Certified bond orders and spin correlations of o-divinylbenzene in the Pariser–Parr–Pople model

The molecule is C₁₀H₁₀, with the SMILES C=Cc1ccccc1C=C. Its 10 carbons, numbered in that order, have one π orbital each, and the 10 bonds are 1–2–…–10 and 3–8. The Hamiltonian is H = −t Σ hᵢⱼ + U Σ nᵢ↑nᵢ↓ + Σ Vᵢⱼ(nᵢ − 1)(nⱼ − 1), where hᵢⱼ = Σσ (c†ᵢσ cⱼσ + h.c.) hops along a bond. Here t = 2.4 eV and U = 11.26 eV. The geometry is idealized as flat, with bonds of 1.4 Å, regular rings, radial bonds from the rings and 120° angles in the chains; 1–2–3–8 and 3–8–9–10 are trans. The last sum has each pair of atoms once. At r Å apart, Vᵢⱼ is Ohno's form U/√(1 + (Ur/14.4)²) rounded to 0.01 eV, which at the shortest distances gives 7.59 eV at 1.40 Å, 5.25 eV at 2.425 Å and 4.68 eV at 2.80 Å.

Consider the lowest state of this finite lattice model with 10 π electrons and total spin S = Sᶻ = 0, or the equal mixture if there are several. We bound its expectation values of 11 local operators X, such as h₁₂, n₁↑n₁↓ and S₁·S₂. A bond's order is ⟨hᵢⱼ⟩/2.

Bounds are rounded outwards (lower ones down, upper ones up, after a tiny safety margin that can shift even round values). Ratios and percentages come from the printed numbers.

The Hückel levels are ±5.393, ±3.394 (twice), ±1.925 and ±1.332 eV, so 10 free electrons close a shell below a gap of 2.664 eV. Atom by atom, the frontier orbitals are (0.48, 0.27, −0.33, −0.12, 0.27, 0.27, −0.12, −0.33, 0.27, 0.48) at −1.332 eV and (0.48, −0.27, −0.33, 0.12, 0.27, −0.27, −0.12, 0.33, 0.27, −0.48) at 1.332 eV. A Lanczos vector of spin 0 over 63,504 determinants shows that the lowest singlet has ⟨H⟩ ≤ −22.2547 eV, against −20.7627 eV for the best determinant found, a correlation energy of 1.4920 eV. So that singlet's ⟨X⟩ lies between the least and greatest values over all moments that obey its ceiling on ⟨H⟩, make ⟨A†B⟩ a positive semidefinite matrix, and have ⟨A†Z⟩ = 0 for Z = Σnᵢ − 10 and the total Sᶻ and S⁺. They are also invariant under spin rotations, particle–hole conjugation and the symmetry (1↔10, 2↔9, 3↔8, 4↔7, 5↔6). A and B run over 1, cᵢσ, nᵢ, nᵢ↑nᵢ↓, cᵢ↑cᵢ↓ and the spins Sᵢ and the families below, together with adjoints, spin-rotated images and i ↔ j.

level | added | moments | ⟨H⟩ ≥ | room under the ceiling | room/correlation energy | seconds for all X
1 | nᵢ↓cᵢ↑ on the 10 atoms | 155 | −26.3035 | 4.0488 | 271% | 2.3
2 | c†c and cc on all 45 pairs (the D, Q and G conditions); Sᶻᵢcⱼ↑ + S⁻ᵢcⱼ↓ on the 10 bonds | 944 | −22.4898 | 0.2351 | 16% | 65
3 | nᵢcⱼ↑ on the 10 bonds; c†ⱼ↓cᵢ↑cᵢ↓ on the 10 bonds; Sᶻᵢcₖ↑ + S⁻ᵢcₖ↓ on the 12 pairs i, k two bonds apart | 1659 | −22.4405 | 0.1858 | 12% | 150
4 | stationarity conditions, ⟨[H, A†B]⟩ = 0, true of any eigenstate, for A and B of the form cᵢ↑ or nᵢ↓cᵢ↑ | 1694 | −22.4395 | 0.1848 | 12% | 160

Each end of each interval on ⟨X⟩ has its own verified certificate.

X | free electrons | level 1 | level 2 | level 3 | level 4 | symmetry-averaged trial state
h₁₂ | 1.806 | [0.35, 2.01] | [1.48, 1.89] | [1.520, 1.868] | [1.549, 1.844] | 1.747
h₂₃ | 0.840 | [−0.33, 1.82] | [0.44, 1.00] | [0.471, 0.963] | [0.587, 0.855] | 0.687
h₃₄ | 1.232 | [−0.16, 1.95] | [0.89, 1.47] | [0.937, 1.449] | [1.070, 1.326] | 1.221
h₃₈ | 1.113 | [−0.59, 1.97] | [0.75, 1.42] | [0.799, 1.391] | [0.949, 1.246] | 1.124
h₄₅ | 1.350 | [−0.09, 2.00] | [0.95, 1.56] | [0.989, 1.527] | [1.129, 1.407] | 1.285
h₁₂ − h₂₃ | 0.966 | [−1.27, 2.27] | [0.54, 1.40] | [0.602, 1.361] | [0.733, 1.217] | 1.060
n₁↑n₁↓ | 0.250 | [0.00, 0.43] | [0.107, 0.213] | [0.113, 0.207] | [0.114, 0.207] | 0.161
n₃↑n₃↓ | 0.250 | [0.03, 0.45] | [0.148, 0.260] | [0.159, 0.254] | [0.160, 0.253] | 0.209
S₁·S₂ | −0.306 | [−0.72, 0.72] | [−0.524, −0.351] | [−0.514, −0.359] | [−0.505, −0.368] | −0.445
S₂·S₃ | −0.066 | [−0.66, 0.66] | [−0.192, 0.003] | [−0.173, −0.007] | [−0.167, −0.011] | −0.070
S₄·S₆ | 0.000 | [−0.69, 0.69] | [−0.042, 0.089] | [−0.025, 0.084] | [−0.024, 0.082] | 0.040

Level 2 proves that bond 1–2 has a higher order than 2–3, that the interaction lowers ⟨n₁↑n₁↓⟩ and that the interaction lowers ⟨S₁·S₂⟩. No level proves that the spins on atoms 4 and 6 are ferromagnetically correlated or that the interaction lowers ⟨n₃↑n₃↓⟩, as in the trial state. Subtracting level 4's intervals of h₁₂ and h₂₃ would give [0.694, 1.257], 1.16 times as wide as bounding the difference itself. Stationarity narrows the intervals by 1% for n₁↑n₁↓ up to 50% for h₃₄.

A worse trial state raises the ceiling. At level 3 the interval for h₂₃ then grows like this:

ceiling raised by | room | interval | width/√room
0 | 0.1858 | [0.471, 0.963] | 1.1
0.2 | 0.3858 | [0.366, 1.073] | 1.1
0.6 | 0.7858 | [0.220, 1.225] | 1.1
3 | 3.1858 | [−0.265, 1.706] | 1.1

From the first row to the third, the width goes as the room to the power 0.50, near the ½ expected if the least energy at fixed ⟨X⟩ is quadratic in ⟨X⟩.